Bounds from closed walks for the mass-imbalanced Hubbard model on the simple cubic lattice at n = 1

Spin-½ electrons move on an infinite three-dimensional lattice. The bond vectors, in the lattice basis, are (1,0,0), (0,1,0), (0,0,1). Each site has six bonds.

  H = Σ_bonds [−t↑ T↑_ij − t↓ T↓_ij] + Σ_sites U d_i,

with T↑_ij = c†_i↑ c_j↑ + h.c., T↓_ij = c†_i↓ c_j↓ + h.c., n_i = n_i↑ + n_i↓ and d_i = n_i↑ n_i↓. Here t↑ = 1, t↓ = 0.2 and U = 16. There is n = 1 electron per site, with any magnetization, and e is the ground-state energy per site. What do closed walks prove about e and ⟨d⟩?

Bounds are rounded outwards (lower ones down, upper ones up). Gaps come from the printed bounds, as does the percentage after “at least”, which is rounded down.

The Langer–Mattis bound. The lattice is bipartite, so averaging over particle–hole conjugation makes every ⟨n_iσ⟩ = ½. Then b_iσ = (2n_i,−σ − 1)c_iσ has {b, b†} = 1 and ⟨{c, b†}⟩ = 0, so c and b obey Pauli's principle as two orbitals would. Since d = (c†b + b†c)/4 + n_σ/2, H is quadratic in them apart from U/4 per site, and a level ε of the spin-up hopping matrix gives the block [[ε, 10/3], [10/3, 0]] for spin up and 0.2 times that for spin down, with U shared in the ratio of the hoppings. Filling the negative levels gives
  e ≥ 4 − avg √(0.36ε² + 16),
where avg is the mean over that matrix's spectrum. Freezing the down spins on either sublattice, with equal probability, puts the up spins in a staggered potential ±8, so
  e ≤ 4 − avg √(0.25ε² + 16).

The band is ε = −2 cos k₁ − 2 cos k₂ − 2 cos k₃. Let w count the walks of j steps to each site. Then Σw², averaged over the start, is M_2j = avg ε^2j.
  From the origin, by j:
    1: 1 on (−1,0,0), (0,−1,0), (0,0,−1), (0,0,1), (0,1,0), (1,0,0). Σw² = 6.
    2: 6 on (0,0,0); 2 on (−1,−1,0), (−1,0,−1), (−1,0,1), (−1,1,0), (0,−1,−1), (0,−1,1), (0,1,−1), (0,1,1), (1,−1,0), (1,0,−1), (1,0,1), (1,1,0); 1 on (−2,0,0), (0,−2,0), (0,0,−2), (0,0,2), (0,2,0), (2,0,0). Σw² = 90.
    3: 15 on 6 sites; 6 on 8 sites; 3 on 24 sites; 1 on 6 sites. Σw² = 1860.
    4: 90 on (0,0,0); 48 on 12 sites; 28 on 6 sites; 12 on 24 sites; 6 on 12 sites; 4 on 24 sites; 1 on 6 sites. Σw² = 44730.
    5: 310 on 6 sites; 180 on 8 sites; 110 on 24 sites; 45 on 6 sites; 30 on 24 sites; 20 on 24 sites; 10 on 24 sites; 5 on 24 sites; 1 on 6 sites. Σw² = 1172556.
    6: 1860 on (0,0,0); 1200 on 12 sites; 795 on 6 sites; 480 on 24 sites; 300 on 12 sites; 210 on 24 sites; 90 on 8 sites; 66 on 6 sites; 60 on 48 sites; 30 on 24 sites; 20 on 12 sites; 15 on 24 sites; 6 on 24 sites; 1 on 6 sites. Σw² = 32496156.
So M_2 = 6, M_4 = 90, M_6 = 1860, M_8 = 44730, M_10 = 1172556 and M_12 = 32496156.

In x = ε², the square root has negative even derivatives and positive odd ones. So Gauss's quadrature overestimates its mean, and Radau's, with an extra node at x = 0, underestimates it.
  One Gauss node, at M_2: e ≥ 4 − √(0.36 × 6 + 16) ≥ −0.2615.
  One Radau node, at M_4/M_2 = 15 with weight M_2²/M_4 = 0.4: 4 − (0.6) × 4 − (0.4)√(0.25 × 15 + 16) gives e ≤ −0.1776.
More nodes are zeros of the orthogonal polynomials P_(j+1) = εP_j − a_j P_(j−1), with a_j = 6, 9, 85/9, 77/9, 60849/6545, ≈8.9000. Numbers marked ≈ are rounded from exact fractions, which the later steps use. An equation with ≈ has rounded coefficients, and the nodes solve the exact one. Each sum is of weight × square root, and its bound is certified from unrounded values.
  Gauss, to M_6: 9x² − 220x + 510 = 0 at 2.593305 and 21.851140; 0.823101 × 4.115044 + 0.176899 × 4.885326 ≈ 4.251306, so e ≥ −0.2514.
  Radau, to M_8: x² − 33x + 185 = 0 at 7.15923 and 25.84077; 0.41622 × 4.00000 + 0.48633 × 4.21780 + 0.09745 × 4.73922 ≈ 4.17796, so e ≤ −0.1779.
  Gauss, to M_10: x³ − 42.297x² + 412.26x − 526.83 ≈ 0 at 1.50080, 12.33279 and 28.46343; 0.67197 × 4.06698 + 0.26938 × 4.52104 + 0.05865 × 5.12317 ≈ 4.25124, so e ≥ −0.2513.
  Radau, to M_12: x³ − 51.197x² + 705.96x − 2173.3 ≈ 0 at 4.31506, 16.67212 and 30.20984; 0.31532 × 4.00000 + 0.47988 × 4.13265 + 0.16676 × 4.49088 + 0.03804 × 4.85309 ≈ 4.17797, so e ≤ −0.1779.
Walks of 16, 24 or 32 steps give −0.2513 ≤ e ≤ −0.1779, in 0.1 s. By Radau's rule the lower formula is at most −0.2512.

Anderson's bound instead spreads one cell of H − μN over equivalent terms of an operator h on the sites 001 010 011 012 021 111, numbered from 1, and takes its lowest level over all particle numbers. Sites are named by position, so 100 is the site at (1,0,0). The best weights, at μ = 8.63, round to
  h = −0.6(T↓_13 + T↓_23 + T↓_34 + T↓_35 + T↓_36)/5 − 3(T↑_13 + T↑_23 + T↑_34 + T↑_35 + T↑_36)/5 + 1.42(d_1 + d_2 + d_4 + d_5 + d_6)/5 + 14.58 d_3 − 1.24(n_1 + n_2 + n_4 + n_5 + n_6)/5 − 7.39 n_3.
With 0, 1, 2, … electrons the lowest levels are about 0.00, −7.63, −7.98, −8.22, −8.45, −8.69, −8.911, −8.899, −8.877, −8.85, −8.82, −8.69, −1.26. The proved minimum gives e ≥ −8.9112 + 8.63 = −0.2812. A separate certificate, not shown, has less rounded coefficients, and its own minimum over all particle numbers gives −0.2811.
Below, U varies, and the best bounds' gap is relative to |upper bound|.
U | Langer–Mattis | cluster | upper bound | gap
4 | −0.6560 | −0.8953 | −0.4981 | 32%
8 | −0.4357 | −0.5602 | −0.3179 | 37%
16 | −0.2513 | −0.2811 | −0.1779 | 41%
32 | −0.1324 | −0.1325 | −0.0924 | 43%
64 | −0.0672 | −0.0636 | −0.0467 | 36%
The cluster is better at U = 64. At large U the two formulas tend to −4.32/|U| and −3/|U|.

At U = 16, a Hartree–Fock state in a doubled cell (local spins up to 0.49, hardly any net spin) improves the upper bound to −0.1852, so at least 9% of the gap between the two 32-step bounds lies on the upper side. Thus −0.2513 ≤ e ≤ −0.1852. The lower bound comes from walks of 32 steps, by a separate certificate that is not shown. Since e is concave in U with slope ⟨d⟩, the chord to U = 32 gives ⟨d⟩ ≥ (−0.1324 + 0.1852)/16 ≥ 0.003, and that to U = 8 gives ⟨d⟩ ≤ (−0.1852 + 0.4357)/8 ≤ 0.032. Uncertified, the lower formula's slope is 0.014, and the best trial state has 0.011.